Intensity-dependent Rabi model with a Kerr term: seventh level of a sector

A doublet (σz = ±1, σ₊ = σ₋† = |↑⟩⟨↓|) couples to an untruncated oscillator a. In units of a's quantum,
H = a†a + 0.1σz + 0.25a†²a² + 0.2(a√(a†a) + √(a†a)a†)(σ₊ + σ₋).
Enclose the seventh-lowest eigenvalue E among the states that H connects to |0,↓⟩ (no quanta).

Bounds are rounded outwards (lower ones down, upper ones up). Gaps and percentage errors come from the printed numbers.

a√(a†a)σ₊ annihilates |0,↓⟩, and √(a†a)a†σ₊ and √(a†a)a†σ₋ alternately generate |0,↓⟩, |1,↑⟩, |2,↓⟩, |3,↑⟩, |4,↓⟩, …. In this chain d(n) = ⟨n|H|n⟩ and β(n) = ⟨n−1|H|n⟩², counting sites from 0.
|2j,↓⟩: d(2j) = 2j − 0.1 + 0.25(2j)(2j−1) = j² + 1.5j − 0.1, β(2j) = 0.04(2j)².
|2j+1,↑⟩: d(2j+1) = (2j+1) + 0.1 + 0.25(2j+1)(2j) = j² + 2.5j + 1.1, β(2j+1) = 0.04(2j+1)².
Thus d = −0.1, 1.1, 2.4, 4.6, 6.9, 10.1, 13.4, 17.6, … and β = 0, 0.04, 0.16, 0.36, 0.64, 1, 1.44, 1.96, ….

For any weight q > 0, a link can lower the energy by at most qψ(n)² + (β/q)ψ(n−1)², by a completed square. So H ≥ diag R, with R(n) = d(n) − q(n) − β(n+1)/q(n+1) and q(0) = 0. For the tail, q(2j) = 0.5(2j) and q(2j+1) = 0.5(2j+1) give
R(2j) = j² + 1.5j − 0.1 − 0.5(2j) − 0.08(2j+1) = j² + 0.34j − 0.18,
R(2j+1) = j² + 2.5j + 1.1 − 0.5(2j+1) − 0.08(2j+2) = j² + 1.34j + 0.44.
Beyond site 9, R(n) ≥ R(10) = 26.52 ≥ x = 13.363, so there the pivots of H − x, eliminated inwards by p(n) = d(n) − x − β(n+1)/p(n+1), are at least q(n). From q(10) = 5, rounding down:
p(9): 13.737 − 4/5 → 12.937
p(8): 8.537 − 3.24/12.937 → 8.286
p(7): 4.237 − 2.56/8.286 → 3.928
p(6): 0.037 − 1.96/3.928 → −0.462
p(5): −3.263 + 1.44/0.462 → −0.147
p(4): −6.463 + 1/0.147 → 0.339
p(3): −8.763 − 0.64/0.339 → −10.651
p(2): −10.963 + 0.36/10.651 → −10.93
p(1): −12.263 + 0.16/10.93 → −12.249
p(0): −13.463 + 0.04/12.249 → −13.46
With six negative pivots, Sylvester's law of inertia allows at most six levels below x, so E ≥ 13.363.

Cutting the chain after site 9 can only raise each level (Ritz). At x = 13.365, rounding up:
p(9): 13.735 → 13.735
p(8): 8.535 − 3.24/13.735 → 8.3
p(7): 4.235 − 2.56/8.3 → 3.927
p(6): 0.035 − 1.96/3.927 → −0.464
p(5): −3.265 + 1.44/0.464 → −0.161
p(4): −6.465 + 1/0.161 → −0.253
p(3): −8.765 + 0.64/0.253 → −6.235
p(2): −10.965 + 0.36/6.235 → −10.907
p(1): −12.265 + 0.16/10.907 → −12.25
p(0): −13.465 + 0.04/12.25 → −13.461
Seven are negative, so E < 13.365.

Likewise, with more digits and enough sites to converge, for levels 1 to 8:
level | uncoupled | lower | upper
1 | −0.1 | −0.1343 | −0.1342
2 | 1.1 | 1.0114 | 1.0115
3 | 2.4 | 2.3573 | 2.3574
4 | 4.6 | 4.4889 | 4.4890
5 | 6.9 | 6.8615 | 6.8616
6 | 10.1 | 9.9811 | 9.9812
7 | 13.4 | 13.3642 | 13.3643
8 | 17.6 | 17.4772 | 17.4773
Levels 1 and 2 stay at least 1.14 apart.

Levels 6 to 8 have the mean spacing D ≈ 3.75. Each row is a separate certificate, whose pivots keep more digits than the worked ones.
last site kept | lower (pivots) | upper (chain cut there) | gap/D | time
6 | 13.31 | 13.81 | 0.13 | 6 ms
7 | 13.329 | 13.394 | 0.017 | 5 ms
8 | 13.3623 | 13.3652 | 7.7e-4 | 4 ms
9 | 13.364222 | 13.364277 | 1.5e-5 | 6 ms
10 | 13.36426254 | 13.36426322 | 1.8e-7 | 4 ms
11 | 13.3642630665 | 13.3642630722 | 1.5e-9 | 5 ms

The uncertified eigenvector's largest weights are 78% on |6,↓⟩, 12% on |5,↑⟩ and 10% on |7,↑⟩, with ⟨a†a⟩ ≈ 5.98 and ⟨σz⟩ ≈ −0.570. Second-order perturbation theory about site 6 gives 13.4 + 1.44/3.3 − 1.96/4.2 ≈ 13.3697, which is too high by 0.14% of D.